NH₂⁸⁺ as an isosceles triangle with an apex of 40°: a lower bound from the local energy of a combination of Slater functions

An electron moves around these fixed nuclei, with positions (x, y, z) in bohr:
  1: charge 7 at (−0.001, 0, 0)
  2: charge 1 at (0.168, 0.062, 0)
  3: charge 1 at (0.168, −0.062, 0)
E is the ground-state energy. In atomic units, without the constant repulsion between the nuclei, H = −∇²/2 + V, where V is the sum over the nuclei of −(charge)/(distance from the nucleus). Write Δ for ∇².
A variational calculation with many Gaussians gives E ≈ −34.127 (computed). The task is to prove a lower bound without a basis set.

Terms that are alike share a coefficient, and are written as sums:
  Σ is over all the nuclei
  Σ_A is over nucleus 1
  Σ_B is over nuclei 2 and 3
  Σ_K is over the pair (2, 3), 0.12 apart
  Σ_L is over the pairs (1, 2) and (1, 3), 0.18 apart
  Σ_T is over the triple (1, 2, 3)
Inside a sum, a, b and d are the electron's distances from the first, second and third nucleus. So |∇a| = 1 and Δa = 2/a, and c = ∇a·∇b is the cosine of the angle between the directions to the two nuclei. Also r² = x² + y² + z².

For a positive function P, which may have cusps but no kink across a surface, the local energy of φ = P is
  W = Hφ/φ = V − ΔP/(2P).
For any state ψ, integration by parts gives ⟨ψ|H − W|ψ⟩ = ∫|∇ψ − ψ∇φ/φ|²/2 ≥ 0, so E ≥ inf W (Barta's inequality). If P is a linear combination of fixed functions, W ≥ a given bound is one linear constraint on the coefficients for each point, so the best bound comes from linear programs, and needs no integrals. Only a few constraints are active. Adding a multiple of f to P changes W at the rate ((V − W)f − Δf/2)/P. The sum of these rates, weighted by the active constraints' Lagrange multipliers, is the rate at which the best bound starts to change, so it gives the coefficient's sign. The exception is an f that outgrows P far away, as a negative coefficient would then make P negative. Limits are for ε → 0⁺. Where W diverges, the constraint is that its leading coefficient is not negative, and the rates are those of that coefficient. The rates use the printed coefficients. Multipliers and optimized values are only computed. The multipliers add up to 1, apart from those where W diverges, and negligible ones are left out. “Proved” means that P > 0 and W ≥ the bound were verified for all configurations by interval arithmetic on boxes, with 1/r as a coordinate far away, and with each pole bounded through its coefficient. Proved bounds are rounded down, and the gaps and their percentages come from the bounds and E as printed.

Far away, W tends to −k²/2 if P falls off as exp(−kr), so the bound can only approach E if k ≤ √(−2E) ≈ 8.26. Start with equal orbitals on all the nuclei, P = Σ(exp(−7.8a)). At a nucleus, W has a pole with coefficient 7.8/P minus the charge. For one nucleus of each kind:
  nucleus 1: P ≈ 1.491, coefficient −1.769
  nucleus 2: P ≈ 1.626, coefficient 3.797
A negative pole leaves W unbounded below, so this gives no bound.

Each new term comes from a scan of simple ones, with exponents and constants sized from the variational calculation. Every candidate in turn is added, with all the coefficients roughly optimized, and is set aside if that fails or makes them very large. One of the rest is picked by how close its bound comes to the computed E, with a penalty for a long formula. The other candidates shown are sampled afterwards, favouring those that gain, but leaving out any that beat it or nearly tie. Pairs of the candidates shown are tried too, though some may be skipped. A pair is kept only if it looks clearly better than those tried that include the term picked and have no tiny coefficient. The search also tries dropping a term that it added earlier. These tries are reported only when they are adopted.

Round 1. About 70 candidates are tried for a term βf, including these:
  f = Σ_L(ab exp(−7.5a − 7.5b)), Δf = Σ_L((2a/b + 2b/a − 15a(2 + c) − 15b(2 + c) + 2c + 112.5ab(1 + c)) exp(−7.5a − 7.5b)).
  f = Σ_B(exp(−7.8a)/(0.2 + a)), Δf = Σ_B((−15.6/(a(0.2 + a)) + 60.84/(0.2 + a) − 2/(a(0.2 + a)²) + 15.6/(0.2 + a)² + 2/(0.2 + a)³) exp(−7.8a)).
  f = Σ_L(exp(−7.8a − 3.9b)), Δf = Σ_L((−15.6/a − 7.8/b + 15.21(5 + 4c)) exp(−7.8a − 3.9b)).
  f = Σ_L((b − a) exp(−7.8b)), Δf = Σ_L((−2/a + 2/b − 15.6(b − a)/b + 15.6(c − 1) + 60.84(b − a)) exp(−7.8b)).
  f = Σ_L(exp(−7.8a)/(0.5 + b)), Δf = Σ_L((−15.6/(a(0.5 + b)) + 60.84/(0.5 + b) − 2/(b(0.5 + b)²) + 15.6c/(0.5 + b)² + 2/(0.5 + b)³) exp(−7.8a)).
  f = Σ_L(exp(−3.9a − 7.8b)), Δf = Σ_L((−7.8/a − 15.6/b + 15.21(5 + 4c)) exp(−3.9a − 7.8b)).
  f = Σ_B(exp(−7.8a)/(0.5 + a)), Δf = Σ_B((−15.6/(a(0.5 + a)) + 60.84/(0.5 + a) − 2/(a(0.5 + a)²) + 15.6/(0.5 + a)² + 2/(0.5 + a)³) exp(−7.8a)).
With all the coefficients optimized again:
  f | best β | bound
  Σ_L(ab exp(−7.5a − 7.5b)) | −47 | −57
  Σ_B(exp(−7.8a)/(0.2 + a)) | no bound
  Σ_L(exp(−7.8a − 3.9b)) | 3.5 | −50
  Σ_L((b − a) exp(−7.8b)) | no bound
  Σ_L(exp(−7.8a)/(0.5 + b)) | 3.8 | −39
  Σ_L(exp(−3.9a − 7.8b)) | −1.7 | −262
  Σ_B(exp(−7.8a)/(0.5 + a)) | no bound
Keep Σ_L(exp(−7.8a)/(0.5 + b)), so that P = Σ(exp(−7.8a)) + β Σ_L(exp(−7.8a)/(0.5 + b)).
With β = 4, E ≥ −38.8 is proved, which leaves a gap of 4.7 to the computed E.
At the optimum, the active constraint is:
  (1) (−0.18, 0, 0), 0.18 from nucleus 1: multiplier 1

Round 2. About 70 candidates are tried for a term γf, including these:
  f = Σ_T(exp(−2.6a − 2.6b − 2.6d)).
  f = Σ_L(exp(−7.8a − 3.9b)).
  f = Σ_L(exp(−3.9a − 3.9b)), Δf = Σ_L((−7.8/a − 7.8/b + 30.42(1 + c)) exp(−3.9a − 3.9b)).
  f = Σ_L(exp(−1.56a − 6.24b)), Δf = Σ_L((−3.12/a − 12.48/b + 2.4336(17 + 8c)) exp(−1.56a − 6.24b)).
  f = Σ_L((a − b) exp(−7.8a)), Δf = Σ_L((2/a − 15.6(a − b)/a − 2/b + 15.6(c − 1) + 60.84(a − b)) exp(−7.8a)).
  f = Σ_L(exp(−7.8a)/(0.2 + b)), Δf = Σ_L((−15.6/(a(0.2 + b)) + 60.84/(0.2 + b) − 2/(b(0.2 + b)²) + 15.6c/(0.2 + b)² + 2/(0.2 + b)³) exp(−7.8a)).
With all the coefficients optimized again:
  f | rate at (1) | best γ | bound
  Σ_T(exp(−2.6a − 2.6b − 2.6d)) | −0.25 | −0.24 | −38.6
  Σ_L(exp(−7.8a − 3.9b)) | −0.90 | −3.6 | −36.5
  Σ_L(exp(−3.9a − 3.9b)) | −0.32 | no gain (meaning under about 1% of what is left to gain)
  Σ_L(exp(−1.56a − 6.24b)) | −0.62 | −0.36 | −38.5
  Σ_L((a − b) exp(−7.8a)) | −0.71 | −0.35 | −38.6
  Σ_L(exp(−7.8a)/(0.2 + b)) | −1.6 | −0.97 | −36.7
Keep Σ_L(exp(−7.8a − 3.9b)), so that P = Σ(exp(−7.8a)) + β Σ_L(exp(−7.8a)/(0.5 + b)) + γ Σ_L(exp(−7.8a − 3.9b)).
With γ = −4 and β = 5.3, E ≥ −36.6 is proved, which leaves a gap of 2.5.
At the optimum, the active constraint is:
  (1) (0.1, 0, 0.14), 0.17 from nuclei 1, 2 and 3: multiplier 1

Round 3. About 70 candidates are tried for a term δf, including these:
  f = Σ_A(a exp(−7.8a)), Δf = Σ_A((2/a − 31.2 + 60.84a) exp(−7.8a)). It outgrows P far away, so δ ≥ 0.
  f = Σ_L((b − a) exp(−7.8b)).
  f = Σ_B(a² exp(−7.8a)), Δf = Σ_B((6 − 46.8a + 60.84a²) exp(−7.8a)). It outgrows P far away, so δ ≥ 0.
  f = Σ_L(b exp(−7.8a)), Δf = Σ_L((2/b − 15.6b/a + 60.84b − 15.6c) exp(−7.8a)). It outgrows P far away, so δ ≥ 0.
  f = Σ_L(exp(−3.9a − 3.9b)/(a + b)), Δf = Σ_L((−7.8/(a(a + b)) − 7.8/(b(a + b)) + 30.42(1 + c)/(a + b) − 2/(a(a + b)²) − 2/(b(a + b)²) + 15.6(1 + c)/(a + b)² + 4(1 + c)/(a + b)³) exp(−3.9a − 3.9b)).
With all the coefficients optimized again:
  f | rate at (1) | best δ | bound
  Σ_A(a exp(−7.8a)) | 0.12 | 7.6 | −35.77
  Σ_L((b − a) exp(−7.8b)) | 0.59 | 2.1 | −34.97
  Σ_B(a² exp(−7.8a)) | −0.054 | no gain
  Σ_L(b exp(−7.8a)) | −0.37 | no gain
  Σ_L(exp(−3.9a − 3.9b)/(a + b)) | −6.2 | −0.036 | −36.30
Keep Σ_L((b − a) exp(−7.8b)), so that P = Σ(exp(−7.8a)) + β Σ_L(exp(−7.8a)/(0.5 + b)) + γ Σ_L(exp(−7.8a − 3.9b)) + δ Σ_L((b − a) exp(−7.8b)).
With δ = 2.1, γ = −3 and β = 3.15, E ≥ −34.99 is proved, which leaves a gap of 0.86.
At the optimum, the active constraints are:
  (1) (0.04, 0, 0.11), 0.12 from nucleus 1: multiplier 0.6
  (2) (−0.38, 0, 0), 0.38 from nucleus 1: multiplier 0.36
  (3) (0.21, 0.07, 0), 0.043 from nucleus 2: multiplier 0.04

Round 4. So far k = 7.8. Try other values in P = Σ(exp(−ka)) + β Σ_L(exp(−ka)/(0.5 + b)) + γ Σ_L(exp(−ka − 0.5kb)) + δ Σ_L((b − a) exp(−kb)), optimizing the coefficients for each:
  k = 5.9: no bound
  k = 6.6: no bound
  k = 7.1: set aside (meaning that the optimization failed, or made a coefficient far larger)
  k = 7.7: −34.93
  k = 7.8: −34.97
  k = 8.2: −36.85
Keep k = 7.7, so that P = Σ(exp(−7.7a)) + β Σ_L(exp(−7.7a)/(0.5 + b)) + γ Σ_L(exp(−7.7a − 3.85b)) + δ Σ_L((b − a) exp(−7.7b)).
With δ = 2, γ = −3.2 and β = 3.6, E ≥ −34.94 is proved, which leaves a gap of 0.81.
At the optimum, the active constraints are:
  (1) (0.04, 0, 0.13), 0.14 from nucleus 1: multiplier 0.93
  (2) (0.22, 0.07, 0), 0.053 from nucleus 2: multiplier 0.07

Round 5. About 60 candidates are tried for a term ηf, including these:
  f = Σ_K(exp(−3.85a − 3.85b)/(a + b)), Δf = Σ_K((−7.7/(a(a + b)) − 7.7/(b(a + b)) + 29.645(1 + c)/(a + b) − 2/(a(a + b)²) − 2/(b(a + b)²) + 15.4(1 + c)/(a + b)² + 4(1 + c)/(a + b)³) exp(−3.85a − 3.85b)).
  f = Σ_L((a + b) exp(−3.85a − 3.85b)), Δf = Σ_L((2/a − 7.7(a + b)/a + 2/b − 7.7(a + b)/b − 15.4(1 + c) + 29.645(1 + c)(a + b)) exp(−3.85a − 3.85b)). It outgrows P far away, so η ≥ 0.
  f = Σ_B(exp(−7.7a)/(0.5 + a)), Δf = Σ_B((−15.4/(a(0.5 + a)) + 59.29/(0.5 + a) − 2/(a(0.5 + a)²) + 15.4/(0.5 + a)² + 2/(0.5 + a)³) exp(−7.7a)).
  f = Σ_L((a − b) exp(−7.7a)), Δf = Σ_L((2/a − 15.4(a − b)/a − 2/b + 15.4(c − 1) + 59.29(a − b)) exp(−7.7a)).
  f = Σ_B(a² exp(−7.7a)), Δf = Σ_B((6 − 46.2a + 59.29a²) exp(−7.7a)). It outgrows P far away, so η ≥ 0.
  f = Σ_L(exp(−3.85a − 3.85b)/(a + b)), Δf = Σ_L((−7.7/(a(a + b)) − 7.7/(b(a + b)) + 29.645(1 + c)/(a + b) − 2/(a(a + b)²) − 2/(b(a + b)²) + 15.4(1 + c)/(a + b)² + 4(1 + c)/(a + b)³) exp(−3.85a − 3.85b)).
  f = Σ_A(exp(−15a)), Δf = Σ_A((225 − 30/a) exp(−15a)).
With all the coefficients optimized again:
  f | rates at (1), (2) | weighted sum | best η | bound
  Σ_K(exp(−3.85a − 3.85b)/(a + b)) | −8.0, 58 | −3.4 | no gain
  Σ_L((a + b) exp(−3.85a − 3.85b)) | −0.23, 0.53 | −0.18 | no gain
  Σ_B(exp(−7.7a)/(0.5 + a)) | −4.2, 63 | 0.50 | 0.059 | −34.92
  Σ_L((a − b) exp(−7.7a)) | 0.44, 1.2 | 0.49 | 0.77 | −34.68
  Σ_B(a² exp(−7.7a)) | −0.085, −0.71 | −0.13 | no gain
  Σ_L(exp(−3.85a − 3.85b)/(a + b)) | −11, 1.5 | −10 | −0.018 | −34.78
  Σ_A(exp(−15a)) | −1.1, −0.99 | −1.1 | −0.31 | −34.62
Keep Σ_A(exp(−15a)), so that P = Σ(exp(−7.7a)) + β Σ_L(exp(−7.7a)/(0.5 + b)) + γ Σ_L(exp(−7.7a − 3.85b)) + δ Σ_L((b − a) exp(−7.7b)) + η Σ_A(exp(−15a)).
With η = −0.3, δ = 1.95, γ = −3.3 and β = 3.781, E ≥ −34.63 is proved, which leaves a gap of 0.50.
At the optimum, the active constraints are:
  (1) (0.06, 0, 0.14), 0.15 from nucleus 1: multiplier 0.89
  (2) (0.24, 0.07, 0), 0.072 from nucleus 2: multiplier 0.11
  (3) (ε − 0.001, 0, 0), on nucleus 1: the coefficient of 1/ε in W, multiplier 1.3

Round 6. About 60 candidates are tried for a term ζf, including these:
  f = Σ_L(ab exp(−3.85a − 3.85b)), Δf = Σ_L((2a/b + 2b/a − 7.7a(2 + c) − 7.7b(2 + c) + 2c + 29.645ab(1 + c)) exp(−3.85a − 3.85b)). It outgrows P far away, so ζ ≥ 0.
  f = Σ_K((a + b)² exp(−3.85a − 3.85b)), Δf = Σ_K((4(a + b)/a − 7.7(a + b)²/a + 4(a + b)/b − 7.7(a + b)²/b + 4(1 + c) − 30.8(1 + c)(a + b) + 29.645(1 + c)(a + b)²) exp(−3.85a − 3.85b)). It outgrows P far away, so ζ ≥ 0.
  f = z² exp(−7.7√(0.03 + r²))/(0.03 + r²), Δf = (2/(0.03 + r²) − 53.9z²/((0.03 + r²)√(0.03 + r²)) − 14z²/(0.03 + r²)² + 59.29r²z²/(0.03 + r²)² + 38.5r²z²/((0.03 + r²)²√(0.03 + r²)) + 8r²z²/(0.03 + r²)³) exp(−7.7√(0.03 + r²)).
  f = Σ_L((b² − a²) exp(−15b)), Δf = Σ_L((30a²/b − 90b − 225a² + 60ac + 225b²) exp(−15b)).
  f = y² exp(−7.7√(0.03 + r²))/(0.03 + r²), Δf = (2/(0.03 + r²) − 53.9y²/((0.03 + r²)√(0.03 + r²)) − 14y²/(0.03 + r²)² + 59.29r²y²/(0.03 + r²)² + 38.5r²y²/((0.03 + r²)²√(0.03 + r²)) + 8r²y²/(0.03 + r²)³) exp(−7.7√(0.03 + r²)).
  f = Σ_L(exp(−3.85a − 7.7b)), Δf = Σ_L((−7.7/a − 15.4/b + 14.8225(5 + 4c)) exp(−3.85a − 7.7b)).
With all the coefficients optimized again:
  f | rates at (1), (2), (3) | weighted sum | best ζ | bound
  Σ_L(ab exp(−3.85a − 3.85b)) | −0.089, −0.30, −0.020 | −0.14 | no gain
  Σ_K((a + b)² exp(−3.85a − 3.85b)) | −0.17, −1.1, −0.025 | −0.30 | no gain
  z² exp(−7.7√(0.03 + r²))/(0.03 + r²) | 1.8, −0.54, 0 | 1.5 | 0.079 | −34.54
  Σ_L((b² − a²) exp(−15b)) | 0.11, −1.7, −0.0033 | −0.093 | −2.1 | −34.50
  y² exp(−7.7√(0.03 + r²))/(0.03 + r²) | −1.0, −0.38, 0 | −0.93 | −0.054 | −34.57
  Σ_L(exp(−3.85a − 7.7b)) | −0.50, 4.4, −0.17 | −0.18 | −0.26 | −34.59
Keep Σ_L((b² − a²) exp(−15b)), so that P = Σ(exp(−7.7a)) + β Σ_L(exp(−7.7a)/(0.5 + b)) + γ Σ_L(exp(−7.7a − 3.85b)) + δ Σ_L((b − a) exp(−7.7b)) + η Σ_A(exp(−15a)) + ζ Σ_L((b² − a²) exp(−15b)).
With ζ = −2, η = −0.26, δ = 2.45, γ = −3.3 and β = 3.63, E ≥ −34.51 is proved, which leaves a gap of 0.38.
At the optimum, the active constraints are:
  (1) (0.05, 0, 0.12), 0.13 from nucleus 1: multiplier 0.75
  (2) (0.32, 0, 0), 0.16 from nuclei 2 and 3: multiplier 0.25
  (3) (ε − 0.001, 0, 0), on nucleus 1: the coefficient of 1/ε in W, multiplier 1

Round 7. About 60 candidates are tried for a term κf, including these:
  f = z² exp(−15√(0.03 + r²)), Δf = (2 + 225r²z²/(0.03 + r²) + 15r²z²/((0.03 + r²)√(0.03 + r²)) − 105z²/√(0.03 + r²)) exp(−15√(0.03 + r²)).
  f = Σ_K(exp(−7.7b)/(0.2 + a) + exp(−7.7a)/(0.2 + b)), Δf = Σ_K((−15.4/(a(0.2 + b)) + 59.29/(0.2 + b) − 2/(b(0.2 + b)²) + 15.4c/(0.2 + b)² + 2/(0.2 + b)³) exp(−7.7a) + (−15.4/(b(0.2 + a)) + 59.29/(0.2 + a) − 2/(a(0.2 + a)²) + 15.4c/(0.2 + a)² + 2/(0.2 + a)³) exp(−7.7b)).
  f = Σ_T(exp(−2.6a − 2.6b − 2.6d)).
With all the coefficients optimized again:
  f | rates at (1), (2), (3) | weighted sum | best κ | bound
  z² exp(−15√(0.03 + r²)) | 0.014, −0.0039, 0 | 0.0095 | 7.2 | −34.46
  Σ_K(exp(−7.7b)/(0.2 + a) + exp(−7.7a)/(0.2 + b)) | −9.1, 17, −1.0 | −3.6 | −0.0024 | −34.50
  Σ_T(exp(−2.6a − 2.6b − 2.6d)) | −0.12, 2.2, −0.20 | 0.26 | 0.74 | −34.41
Keep Σ_T(exp(−2.6a − 2.6b − 2.6d)), so that P = Σ(exp(−7.7a)) + β Σ_L(exp(−7.7a)/(0.5 + b)) + γ Σ_L(exp(−7.7a − 3.85b)) + δ Σ_L((b − a) exp(−7.7b)) + η Σ_A(exp(−15a)) + ζ Σ_L((b² − a²) exp(−15b)) + κ Σ_T(exp(−2.6a − 2.6b − 2.6d)).
With κ = 0.7, ζ = −3.6, η = −0.29, δ = 2.82, γ = −4.5 and β = 4.768, E ≥ −34.42 is proved, which leaves a gap of 0.29.

So far, P = Σ(exp(−7.7a)) + 4.768 Σ_L(exp(−7.7a)/(0.5 + b)) − 4.5 Σ_L(exp(−7.7a − 3.85b)) + 2.82 Σ_L((b − a) exp(−7.7b)) − 0.29 Σ_A(exp(−15a)) − 3.6 Σ_L((b² − a²) exp(−15b)) + 0.7 Σ_T(exp(−2.6a − 2.6b − 2.6d))
gives E ≥ −34.42. The gap is 0.86% of the binding energy, −E.

The search went further. Those steps are left out, as each gained little or was not proved, but they did lead to a better bound. The best one proved is E ≥ −34.38, which leaves a gap of 0.25, and comes from
  P = Σ(exp(−7.7a)) + 5.44 Σ_L(exp(−7.7a)/(0.5 + b)) − 4.96 Σ_L(exp(−7.7a − 3.85b)) + 2.68 Σ_L((b − a) exp(−7.7b)) − 0.34 Σ_A(exp(−15a)) − 3 Σ_L((b² − a²) exp(−15b)) + 0.9 Σ_T(exp(−2.6a − 2.6b − 2.6d)) + 0.3 Σ_A(a exp(−7.7a)).